Electron capture from Li²⁺ (n = 3) into Cl¹⁶⁺ (n = 12)

An electron in ℝ³ has H = −½Δ − 17/r_A − 3/r_B in atomic units, with A and B fixed R apart. In ξ = (r_A+r_B)/R and η = (r_B−r_A)/R, the level 13qπ of ClLi¹⁹⁺ has axial angular momentum m = 1, no node in ξ and 11 nodes in η, and 14rπ has one more in η (the names are those of the united atom). How close do their energies E come for 20 ≤ R ≤ 30?

Bounds are rounded outwards (lower ones down, upper ones up). Percentages and the tables' bounds on the gap come from the printed numbers.

A's n = 12 parabolic state with n₁ = 0, n₂ = 10 has E ≈ −1.003 − 3/R − 540/(17R²) − 341.6/R³, and B's n = 3 state with n₂ = 1 has E ≈ −1/2 − 17/R − 51/(2R²) + 17/R³. To order 1/R these uncertified curves meet at 14/(145/288) = 27.8, and with all their terms at 26.3. Their combinations have 10 + 1 = 11 or 12 nodes in η.

With E = −2p²/R², 2r_Ar_B(H−E) is the sum of X = −∂(ξ²−1)∂ + 1/(ξ²−1) + p²(ξ²−1) − 20Rξ on ξ > 1 and Y = −∂(1−η²)∂ + 1/(1−η²) + p²(1−η²) − 14Rη on |η| < 1. Both levels use X's lowest eigenvalue α, with Y's twelfth or 13th β. Those never coincide, so 13qπ and 14rπ can't cross. As α + β grows with p and vanishes at a level, the level is above a trial energy exactly when α + β > 0 there. On Laguerre and Legendre series, X and Y are diagonal plus a sum of squares. Dropping the squares beyond a cut gives exact floors under α and β, and zeroing the coefficients beyond it gives ceilings.
At R = 25.9 and p = 20.1, 13qπ has α ≤ −465.7 and β ≤ 464.5, so α + β ≤ −1.2, and 14rπ has α ≥ −465.8 and β ≥ 466.6, so α + β ≥ 0.8. In Y, 404.0(1−η²) − 362.6η crests at η = −0.45 with the value 485.4, 21.0 above 13qπ's β ≈ 464.4, so the electron has to tunnel from B to A.

At 25.9, cuts at N Laguerre and L Legendre terms give:
N | L | 13qπ | 14rπ | apart by at least | time
3 | 23 | [−1.86, −1.20] | [−1.79, −1.11] | overlap | 30 ms
3 | 26 | [−1.57, −1.20] | [−1.40, −1.16] | overlap | 30 ms
3 | 29 | [−1.230, −1.206] | [−1.208, −1.196] | overlap | 30 ms
3 | 32 | [−1.2131, −1.2093] | [−1.2041, −1.1992] | 0.0052 | 30 ms
4 | 32 | [−1.21008, −1.20937] | [−1.19984, −1.19937] | 0.00953 | 30 ms
4 | 35 | [−1.20954, −1.20949] | [−1.19951, −1.19945] | 0.00998 | 30 ms

From 20 to 30 the two trade places. The last column has each one's probability (uncertified) of being on B's side of the crest in Y's potential.
R | 13qπ | 14rπ | gap ≤ | on B
20 | [−1.43, −1.42] | [−1.31, −1.30] | 0.13 | 0.69, 0.24
24.5 | [−1.251, −1.250] | [−1.225, −1.224] | 0.027 | 0.81, 0.18
25.5 | [−1.220, −1.219] | [−1.208, −1.207] | 0.013 | 0.60, 0.39
25.9 | [−1.20951, −1.20950] | [−1.19947, −1.19946] | 0.0101 | 0.34, 0.65
26.5 | [−1.199, −1.198] | [−1.185, −1.184] | 0.015 | 0.07, 0.92
27 | [−1.192, −1.191] | [−1.172, −1.171] | 0.021 | 0.02, 0.97
30 | [−1.161, −1.160] | [−1.100, −1.099] | 0.062 | <0.01, >0.99

A table says nothing between its rows, but the product RE falls as R grows, by the virial theorem. So on a stretch [x, y] the gap is at least (y × 14rπ's floor at y − x × 13qπ's ceiling at x)/y. For instance,
on [28.6, 30], (28.6×1.173 − 30×1.1)/30 ≥ 0.0182;
on [27.67, 28.6], (27.67×1.183 − 28.6×1.131)/28.6 ≥ 0.0135;
on [27.08, 27.67], (27.08×1.19 − 27.67×1.154)/27.67 ≥ 0.0106;
on [25.96, 26.09], (25.96×1.2081 − 26.09×1.1951)/26.09 ≥ 0.00698;
on [25.84, 25.96], (25.84×1.2108 − 25.96×1.1982)/25.96 ≥ 0.00700;
on [25.71, 25.84], (25.71×1.214 − 25.84×1.2008)/25.84 ≥ 0.00709;
on [21.8, 23.48], (21.8×1.353 − 23.48×1.243)/23.48 ≥ 0.0131;
on [20, 21.8], (20×1.423 − 21.8×1.273)/21.8 ≥ 0.0325.
17 stretches prove a gap of at least 0.00600, 34 stretches (1.4 s) prove 0.00920, and 77 stretches (4.1 s) prove 0.00990. So the least gap is in [0.00990, 0.0101], which fixes it to 2.0%; its top end is 2.0% of Li²⁺'s n = 3 binding energy.

The slopes of the two series differ by 14/R² − 12.5/R³ − 1076/R⁴ = 0.0178 at R = 25.9. With that, Landau–Zener theory (no bound) gives even odds of capture in one passage at the radial speed π(0.0101)²/(2 ln 2 × 0.0178) = 0.013.